A Delsarte–Yudin test of the roots of D₁₃ as a ground state of −r on S¹²

N = 312 classical particles lie on the unit sphere in ℝ¹³, and r is the chord between two. The energy E sums −r over all 48516 pairs, and E₀ is its minimum. The candidate is the vectors in ℝ¹³ with 2 entries ±1 and any others 0, normalized.

Bounds are rounded outwards (lower ones down, upper ones up). Unlike other decimals, differences from a bound (also as percentages) use its printed value, and shares of the slack are rounded so that they add up.

A vector that shares j nonzero positions with a given one, i of them with the opposite sign, can be chosen in C(2, j) C(j, i) C(11, 2 − j) 2^(2 − j) ways, and the inner product is (j − 2i)/2.

With t = x·y = 1 − r²/2, a pair has f(t) = −(2 − 2t)^(1/2). The zonal polynomials of S¹² are P₁ = t, P₂ = (13t² − 1)/12, P₃ = (5t³ − t)/4, P₄ = (85t⁴ − 30t² + 1)/56, P₅ = (323t⁵ − 170t³ + 15t)/168, P₆ = (2261t⁶ − 1615t⁴ + 255t² − 5)/896, … Decimals are calculated from unrounded values, and then rounded.
t | partners n | f | P₂ | P₃ | P₄ | P₅
−1 | 1 | −2 | 1 | −1 | 1 | −1
−1/2 | 44 | −1.73205081 | 3/16 | −1/32 | −19/896 | 39/1792
0 | 222 | −1.41421356 | −1/12 | 0 | 1/56 | 0
1/2 | 44 | −1 | 3/16 | 1/32 | −19/896 | −39/1792
So E/N = ½ Σ n f = −218.082823. The candidate's structure factors S_k = 1 + Σ n P_k are S₁ = 0, S₂ = 0, S₃ = 0, S₄ = 459/112, S₅ = 0, S₆ = 627/7168, so it's a 3-design. Any configuration's S_k are sums of squares, and for h = Σ c_k P_k,
2E/N = 312c₀ − h(1) + Σ n (f − h) + Σ_(k≥1) c_k S_k.
A bound needs h ≤ f and c₁, c₂, … ≥ 0.

Interpolating f at its own −1, −1/2, −1/2, 0, 0, 1/2, 1/2 gives Newton coefficients −2, 0.535898385, 0.0829037687, 0.0337446737, 0.0186876046, 0.0191041484, 0.0231906972, and h = −1.39963412 + 0.727537504 P₁ + 0.185527263 P₂ + 0.0917334536 P₃ + 0.052217272 P₄ + 0.0280295746 P₅ + 0.00919012147 P₆. It proves E₀/N ≥ −218.1903, and misses the candidate by (c₄S₄ + c₆S₆)/2 ≈ 0.107.

In an ideal 5-design, the 311 partners would have Σt = −1, Σt² = 23, Σt³ = −1, Σt⁴ = 19/5, Σt⁵ = −1. Gauss quadrature puts them at the roots of 40t³ + 15t² − 6t − 1, that is at −0.5626, −0.1369, 0.3245, with weights 24.81, 173.2, 112.99. Let h touch f nearby. The divided differences of f at −1/2, −1/2, 0, 0, 1/3, 1/3 are
order 0: −1.73205081, −1.73205081, −1.41421356, −1.41421356, −1.15470054, −1.15470054
order 1: 0.577350269, 0.63567449, 0.707106781, 0.778539072, 0.866025404
order 2: 0.116648442, 0.142864582, 0.214296872, 0.262458995
order 3: 0.0524322784, 0.085718749, 0.144486369
order 4: 0.0399437647, 0.0705211441
order 5: 0.0366928553
Newton's products expand as
t + 1/2 = 1/2 + P₁
(t + 1/2)² = 17/52 + P₁ + (12/13) P₂
(t + 1/2)²t = 1/13 + (9/20) P₁ + (12/13) P₂ + (4/5) P₃
(t + 1/2)²t² = 9/260 + (1/5) P₁ + (123/221) P₂ + (4/5) P₃ + (56/85) P₄
(t + 1/2)²t²(t − 1/3) = 1/260 + (43/1020) P₁ + (31/221) P₂ + (101/285) P₃ + (112/255) P₄ + (168/323) P₅
So h = −1.39968356 + 0.727128845 P₁ + 0.183452618 P₂ + 0.0869042674 P₃ + 0.0424319697 P₄ + 0.0190848288 P₅. The slack f − h = (t + 1/2)²t²(t − 1/3)² f⁽⁶⁾(ξ)/720 is nonnegative, like every derivative of f. Hence E₀/N ≥ (312c₀ − h(1))/2 ≈ (312 × (−1.39968356) − (−0.34068103))/2, and
−218.1803 ≤ E₀/N ≤ −218.0828.

These bounds differ by 0.0975, which is 22% of the 0.447 saved over random positions. Of the slack, 3.5% comes from t = −1, 7.3% from t = 1/2 and 89.2% from S₄.

Lower degrees give −220.3 (degree 1, contacts at −0.003), −218.83 (degree 2, contacts at −1, 0.071), −218.23 (degree 3, contacts at −0.293, 0.252) and −218.20 (degree 4, contacts at −1, −0.23, 0.29).